A lower bound worked in full for azete (C₃H₃N) with C3–N at 1.8 Å, (4e, 4o)

The model geometry is planar Cs, with these bond lengths in Å: C1–C2 1.33; C1–C3 1.53; C2–N 1.53; C3–N 1.27; C1–H1 1.07; C2–H2 1.07; C3–H3 1.08. Angles: C3–C1–C2 86°, H1–C1–C2 137°, H2–C2–C1 140°, H3–C3–C1 136°. From there C3–N is set to 1.8 Å, with the other exactly given coordinates fixed. H is the Coulomb Hamiltonian of 4 electrons in the 4 natural orbitals of a ¹A′ CASSCF/cc-pVDZ solution, with 12 inner orbitals (11 a′, 1 a″) kept full.

Orbitals (Cs labels; main atomic weights):
1 (a′): σ(C3–N); N 2p 54%, C3 2p 33%
2 (a″): π(C3–N); N 2p 52%, C3 2p 42%
3 (a″): π*(C3–N); C3 2p 51%, N 2p 44%
4 (a′): σ*(C3–N); N 2p 43%, C3 2p 36%

With E_pq = Σ_σ a†_pσ a_qσ, and leaving out the constant energy of the nuclei and inner orbitals, H = Σ h_pq E_pq + ½ Σ (pq|rs)(E_pq E_rs − δ_qr E_ps). The integrals below, rounded to whole millihartrees (mEh), define this finite model, whose lower bounds say nothing about the continuum. Those not related to them by permutation symmetry are zero.
h₁₁ = −1893, h₂₂ = −1566, h₃₃ = −1525, h₄₄ = −1535, h₁₄ = 73, h₂₃ = 157
(11|11) = 549, (22|22) = 428, (33|33) = 449, (44|44) = 590, (11|22) = 439, (11|33) = 437, (11|44) = 555, (22|33) = 433, (22|44) = 457, (33|44) = 464
(12|12) = 27, (13|13) = 17, (14|14) = 181, (23|23) = 166, (24|24) = 23, (34|34) = 28
(11|14) = −22, (11|23) = −43, (12|13) = 3, (12|24) = 3, (12|34) = 25, (13|24) = 19, (13|34) = 5, (14|22) = −27, (14|23) = 140, (14|33) = −11, (14|44) = −18, (22|23) = −46, (23|33) = −22, (23|44) = −35, (24|34) = 4

Enclose its lowest singlet energy E by a trial state and a certificate short enough to check.

Energy bounds are rounded outwards (lower ones down, upper ones up), and floors on eigenvalues and the certificate's constant are rounded down. Gaps come from the printed energies.

The determinant Φ with occupations |2200⟩ has E₀ = 2h₁₁ + 2h₂₂ + (11|11) + (22|22) + 4(11|22) − 2(12|12) = −4239. These orthogonal functions have its spin:
E₃₂²Φ/2, with coupling to Φ (23|23) = 166, lies −2h₂₂ + 2h₃₃ − (22|22) + (33|33) − 4(11|22) + 4(11|33) + 2(12|12) − 2(13|13) = 115 above it
E₄₁²Φ/2, with coupling to Φ (14|14) = 181, lies −2h₁₁ + 2h₄₄ − (11|11) + (44|44) − 4(11|22) + 4(22|44) + 2(12|12) − 2(24|24) = 837 above it
E₃₁²E₄₂²Φ/4, with coupling to Φ 0
E₃₂E₄₁Φ, with squared norm 4 and coupling to Φ −2(13|24) + 4(14|23) = 522
On Φ and these, H − E₀ has the lower triangle [0; 166, 115; 181, 0, 837; 0, 181, 166, 958; 522, 510, 510, 522, 3218]. The coefficients 1, −0.61, −0.18, 0.15, −0.05 give E ≤ −4239 − 229.9967/1.437 ≤ −4399.05. Full CI, which is numerically exact, gives E ≤ −4409.106, so the correlation energy E₀ − E is 170.106 mEh.

On 4 electrons, H is a sum over pairs of K = (h + h′)/3 + v, where h and h′ act on the pair's two electrons and v is their repulsion. A singlet has on average 3 singlet and 3 triplet pairs. Each costs at least K's lowest eigenvalue for its spin (the D condition). The normalized pair 11 has 2×(−1893)/3 + 549 = −713.0, and 12 has (−1893 − 1566)/3 + 439 ± 27. Here are K's blocks, as rounded lower triangles, each with a floor on its eigenvalues that was proved by exact elimination.
Singlet 11, 14, 22, 23, 33, 44: [−713.0; 3.3, −406.7; 27.0, 4.2, −616.0; 4.2, 44.0, 9.0, −431.3; 17.0, 7.1, 166.0, 42.9, −567.7; 181.0, 9.0, 23.0, 5.7, 28.0, −433.3] ≥ −804.1
Singlet 12, 13, 24, 34: [−687.0; 12.3, −685.3; 0.3, 165.0, −553.7; 159.0, 18.3, 21.3, −528.0] ≥ −800.5
Triplet 12, 13, 24, 34: [−741.0; 6.3, −719.3; 5.7, −115.0, −599.7; −121.0, −8.3, 13.3, −584.0] ≥ −809.6
Triplet 14, 23: [−768.7; 6.0, −763.3] ≥ −772.6
So E ≥ −3×804.1 − 3×809.6 = −4841.1, a gap of 254% of the correlation energy.

Holes give the Q condition. The full shell has the Fock elements F₁₁ = −1893 + 549 + 2×439 − 27 + 2×437 − 17 + 2×555 − 181 = 1293, F₂₂ = −1566 + 428 + 2×439 − 27 + 2×433 − 166 + 2×457 − 23 = 1304, F₃₃ = −1525 + 449 + 2×437 − 17 + 2×433 − 166 + 2×464 − 28 = 1381, F₄₄ = −1535 + 590 + 2×555 − 181 + 2×457 − 23 + 2×464 − 28 = 1775, F₁₄ = −51 and F₂₃ = −74, and the energy tr(h + F) = −766. Its 4 holes have −F for h and the same repulsion, and form 3 singlet and 3 triplet pairs.
Singlet 11, 14, 22, 23, 33, 44: [−313.0; −7.1, −286.7; 27.0, 4.2, −441.3; 4.2, 44.0, −30.2, −296.0; 17.0, 7.1, 166.0, 3.8, −471.7; 181.0, −1.4, 23.0, 5.7, 28.0, −593.3] ≥ −683.9
Singlet 12, 13, 24, 34: [−399.7; −15.3, −437.3; −7.0, 165.0, −546.3; 159.0, 11.0, −6.3, −560.0] ≥ −674.2
Triplet 12, 13, 24, 34: [−453.7; −21.3, −471.3; 13.0, −115.0, −592.3; −121.0, −1.0, −14.3, −616.0] ≥ −686.0
Triplet 14, 23: [−648.7; 6.0, −628.0] ≥ −650.4
So E ≥ −766 − 3×683.9 − 3×686.0 = −4875.7, a gap of 274%.

Subtracting squares first does better. Let γ_pq = ⟨E_pq⟩ and Γ_pq,rs = Σ_στ ⟨a†_pσ a†_qτ a_sτ a_rσ⟩ = Γ_qp,sr = Γ_rs,pq in a real state, so that ⟨H⟩ = Σ h_pq γ_pq + ½ Σ (pr|qs) Γ_pq,rs. ‖B‖² is ⟨B†B⟩ summed over any spin components, P†_pq = a†_p↑a†_q↓ + a†_q↑a†_p↓ (one term if p = q), and σ_pq = a†_p σ a_q with Pauli's matrices.
s₁ = ‖E₁₄ + 0.63E₂₃ + 0.52E₃₂ + 0.28E₄₁‖² = 0.0784γ₁₁ + 0.2704γ₂₂ + 0.3969γ₃₃ + γ₄₄ + 1.0784Γ₁₄,₄₁ + 0.6673Γ₂₃,₃₂ + 0.56Γ₁₁,₄₄ + 1.3928Γ₁₂,₄₃ + 1.5512Γ₁₃,₄₂ + 0.6552Γ₂₂,₃₃
s₂ = ‖σ₁₄ − 0.23σ₄₁ − 0.16σ₂₃‖² = 0.1587γ₁₁ + 0.0768γ₃₃ + 3γ₄₄ − 2.1058Γ₁₄,₁₄ − 1.0529Γ₁₄,₄₁ − 0.0512Γ₂₃,₂₃ − 0.0256Γ₂₃,₃₂ + 1.38Γ₁₁,₄₄ − 0.1472Γ₁₂,₃₄ − 0.0736Γ₁₂,₄₃ + 0.64Γ₁₃,₂₄ + 0.32Γ₁₃,₄₂
s₃ = ‖σ₁₁‖² = 3γ₁₁ − 3Γ₁₁,₁₁
s₄ = ‖E₂₂ − 0.98E₁₁ + 0.96E₃₃ − 0.85E₄₄‖² = 0.9604γ₁₁ + γ₂₂ + 0.9216γ₃₃ + 0.7225γ₄₄ + 0.9604Γ₁₁,₁₁ − 1.96Γ₁₂,₁₂ − 1.8816Γ₁₃,₁₃ + 1.666Γ₁₄,₁₄ + Γ₂₂,₂₂ + 1.92Γ₂₃,₂₃ − 1.7Γ₂₄,₂₄ + 0.9216Γ₃₃,₃₃ − 1.632Γ₃₄,₃₄ + 0.7225Γ₄₄,₄₄
s₅ = ‖P†₁₁ + 0.85P†₂₂ + 0.43P†₃₃ + 0.27P†₄₄‖² = 1.9803 − γ₁₁ − 0.7225γ₂₂ − 0.1849γ₃₃ − 0.0729γ₄₄ + 0.5Γ₁₁,₁₁ + 0.36125Γ₂₂,₂₂ + 0.09245Γ₃₃,₃₃ + 0.03645Γ₄₄,₄₄ + 0.85Γ₁₁,₂₂ + 0.43Γ₁₁,₃₃ + 0.27Γ₁₁,₄₄ + 0.3655Γ₂₂,₃₃ + 0.2295Γ₂₂,₄₄ + 0.1161Γ₃₃,₄₄
s₆ = ‖P†₂₂ + 0.52P†₃₃ − 0.44P†₂₃‖² = 1.6576 − 1.1936γ₂₂ − 0.464γ₃₃ + 1.3376γ₂₃ + 0.5Γ₂₂,₂₂ + 0.1936Γ₂₃,₂₃ + 0.1936Γ₂₃,₃₂ + 0.1352Γ₃₃,₃₃ − 0.88Γ₂₂,₂₃ + 0.52Γ₂₂,₃₃ − 0.4576Γ₂₃,₃₃
s₇ = ‖E₁₄ + 0.23E₄₁ + 0.16E₃₂ + 0.12E₃₃‖² = 0.0529γ₁₁ + 0.0256γ₂₂ + 0.0144γ₃₃ + γ₄₄ + 0.0384γ₂₃ + 1.0529Γ₁₄,₄₁ + 0.0256Γ₂₃,₃₂ + 0.0144Γ₃₃,₃₃ + 0.46Γ₁₁,₄₄ + 0.32Γ₁₂,₄₃ + 0.0736Γ₁₃,₄₂ + 0.2952Γ₁₃,₄₃ + 0.0384Γ₂₃,₃₃
s₈ = ‖P†₁₂ + 0.34P†₃₄ + 0.32P†₁₃‖² = 2.436 − 1.1024γ₁₁ − γ₂₂ − 0.218γ₃₃ − 0.1156γ₄₄ − 0.2176γ₁₄ − 0.64γ₂₃ + Γ₁₂,₁₂ + Γ₁₂,₂₁ + 0.1024Γ₁₃,₁₃ + 0.1024Γ₁₃,₃₁ + 0.1156Γ₃₄,₃₄ + 0.1156Γ₃₄,₄₃ + 0.64Γ₁₂,₁₃ + 0.64Γ₁₂,₃₁ + 0.68Γ₁₂,₃₄ + 0.68Γ₁₂,₄₃ + 0.2176Γ₁₃,₃₄ + 0.2176Γ₁₃,₄₃
s₉ = ‖P†₁₃ − 0.32P†₁₂ − 0.01P†₃₄‖² = 2.205 − 1.1024γ₁₁ − 0.1024γ₂₂ − 1.0001γ₃₃ − 0.0001γ₄₄ + 0.02γ₁₄ + 0.64γ₂₃ + 0.1024Γ₁₂,₁₂ + 0.1024Γ₁₂,₂₁ + Γ₁₃,₁₃ + Γ₁₃,₃₁ + 0.0001Γ₃₄,₃₄ + 0.0001Γ₃₄,₄₃ − 0.64Γ₁₂,₁₃ − 0.64Γ₁₂,₃₁ + 0.0064Γ₁₂,₃₄ + 0.0064Γ₁₂,₄₃ − 0.02Γ₁₃,₃₄ − 0.02Γ₁₃,₄₃

In ⟨H⟩ − 158s₁ − 37.3s₂ − 10.5s₃ − 18s₄ − 28s₅ − 27s₆ − 64s₇ − 27.5s₈ − 17s₉, these coefficients change:
constant: −1.9803×28 − 1.6576×27 − 2.436×27.5 − 2.205×17 ≥ −204.68
γ₁₁: −1893 − 0.0784×158 − 0.1587×37.3 − 3×10.5 − 0.9604×18 + 28 − 0.0529×64 + 1.1024×27.5 + 1.1024×17 ≈ −1886.42
γ₂₂: −1566 − 0.2704×158 − 18 + 0.7225×28 + 1.1936×27 − 0.0256×64 + 27.5 + 0.1024×17 ≈ −1546.66
γ₃₃: −1525 − 0.3969×158 − 0.0768×37.3 − 0.9216×18 + 0.1849×28 + 0.464×27 − 0.0144×64 + 0.218×27.5 + 1.0001×17 ≈ −1567.38
γ₄₄: −1535 − 158 − 3×37.3 − 0.7225×18 + 0.0729×28 − 64 + 0.1156×27.5 + 0.0001×17 ≈ −1876.68
γ₁₄: 146 + 0.2176×27.5 − 0.02×17 ≈ 151.64
γ₂₃: 314 − 1.3376×27 − 0.0384×64 + 0.64×27.5 − 0.64×17 ≈ 282.15
Γ₁₁,₁₁: 274.5 + 3×10.5 − 0.9604×18 − 0.5×28 ≈ 274.71
Γ₁₂,₁₂: 439 + 1.96×18 − 27.5 − 0.1024×17 ≈ 445.04
Γ₁₂,₂₁: 27 − 27.5 − 0.1024×17 ≈ −2.24
Γ₁₃,₁₃: 437 + 1.8816×18 − 0.1024×27.5 − 17 ≈ 451.05
Γ₁₃,₃₁: 17 − 0.1024×27.5 − 17 ≈ −2.82
Γ₁₄,₁₄: 555 + 2.1058×37.3 − 1.666×18 ≈ 603.56
Γ₁₄,₄₁: 181 − 1.0784×158 + 1.0529×37.3 − 1.0529×64 ≈ −17.5
Γ₂₂,₂₂: 214 − 18 − 0.36125×28 − 0.5×27 ≈ 172.39
Γ₂₃,₂₃: 433 + 0.0512×37.3 − 1.92×18 − 0.1936×27 ≈ 395.12
Γ₂₃,₃₂: 166 − 0.6673×158 + 0.0256×37.3 − 0.1936×27 − 0.0256×64 ≈ 54.66
Γ₂₄,₂₄: 457 + 1.7×18 = 487.6
Γ₃₃,₃₃: 224.5 − 0.9216×18 − 0.09245×28 − 0.1352×27 − 0.0144×64 ≈ 200.75
Γ₃₄,₃₄: 464 + 1.632×18 − 0.1156×27.5 − 0.0001×17 ≈ 490.2
Γ₃₄,₄₃: 28 − 0.1156×27.5 − 0.0001×17 ≈ 24.82
Γ₄₄,₄₄: 295 − 0.7225×18 − 0.03645×28 ≈ 280.97
Γ₁₁,₂₂: 27 − 0.85×28 = 3.2
Γ₁₁,₃₃: 17 − 0.43×28 = 4.96
Γ₁₁,₄₄: 181 − 0.56×158 − 1.38×37.3 − 0.27×28 − 0.46×64 ≈ 4.05
Γ₁₂,₁₃: −86 − 0.64×27.5 + 0.64×17 = −92.72
Γ₁₂,₃₁: 6 − 0.64×27.5 + 0.64×17 = −0.72
Γ₁₂,₃₄: 38 + 0.1472×37.3 − 0.68×27.5 − 0.0064×17 ≈ 24.68
Γ₁₂,₄₃: 280 − 1.3928×158 + 0.0736×37.3 − 0.32×64 − 0.68×27.5 − 0.0064×17 ≈ 23.39
Γ₁₃,₂₄: 50 − 0.64×37.3 ≈ 26.13
Γ₁₃,₃₄: 10 − 0.2176×27.5 + 0.02×17 ≈ 4.36
Γ₁₃,₄₂: 280 − 1.5512×158 − 0.32×37.3 − 0.0736×64 ≈ 18.26
Γ₁₃,₄₃: −22 − 0.2952×64 − 0.2176×27.5 + 0.02×17 ≈ −46.54
Γ₂₂,₂₃: −92 + 0.88×27 = −68.24
Γ₂₂,₃₃: 166 − 0.6552×158 − 0.3655×28 − 0.52×27 ≈ 38.2
Γ₂₂,₄₄: 23 − 0.2295×28 ≈ 16.57
Γ₂₃,₃₃: −44 + 0.4576×27 − 0.0384×64 ≈ −34.1
Γ₃₃,₄₄: 28 − 0.1161×28 ≈ 24.75
Sharing each, unrounded, among its equal moments gives new integrals, and a new K.
Singlet 11, 14, 22, 23, 33, 44: [−708.19; 4.63, −668.31; 3.20, 4.24, −686.34; 4.24, 44.00, 18.25, −588.24; 4.96, 7.07, 38.20, 42.39, −643.42; 4.05, 10.29, 16.57, 5.66, 24.75, −689.17] ≥ −709.30
Singlet 12, 13, 24, 34: [−701.56; 0.30, −703.03; 1.27, 22.20, −630.52; 24.04, 4.18, 16.02, −633.01] ≥ −709.36
Triplet 12, 13, 24, 34: [−697.08; 1.02, −697.40; 4.73, 3.93, −676.52; 0.64, 0.17, 8.02, −682.65] ≥ −698.29
Triplet 14, 23: [−633.31; 6.00, −697.55] ≥ −698.11
So E ≥ −204.68 − 3×709.36 − 3×698.29 = −4427.63, a gap of 11%, and with the short trial state −4427.63 ≤ E ≤ −4399.05.

What each square buys, with the weights optimized afresh each time:
square | E ≥ with those up to it | E ≥ with all but it
s₁ | −4566.8 | −4766
s₂ | −4509.6 | −4463.7
s₃ | −4505.7 | −4461.6
s₄ | −4480.0 | −4471.3
s₅ | −4455.5 | −4456.9
s₆ | −4440.8 | −4449.7
s₇ | −4436.3 | −4436.2
s₈ | −4433.9 | −4436.3
s₉ | −4427.2 | −4433.9

A semidefinite program over all squares of aa, a†a† and a†a (DQG) certifies −4413.61 (a gap of 2.6%, in 0.05 s). Adding T1 and T2′, the sums of two squares of cubic operators whose three-electron terms cancel, gives −4409.468 (a gap of 0.21%, in 0.1 s).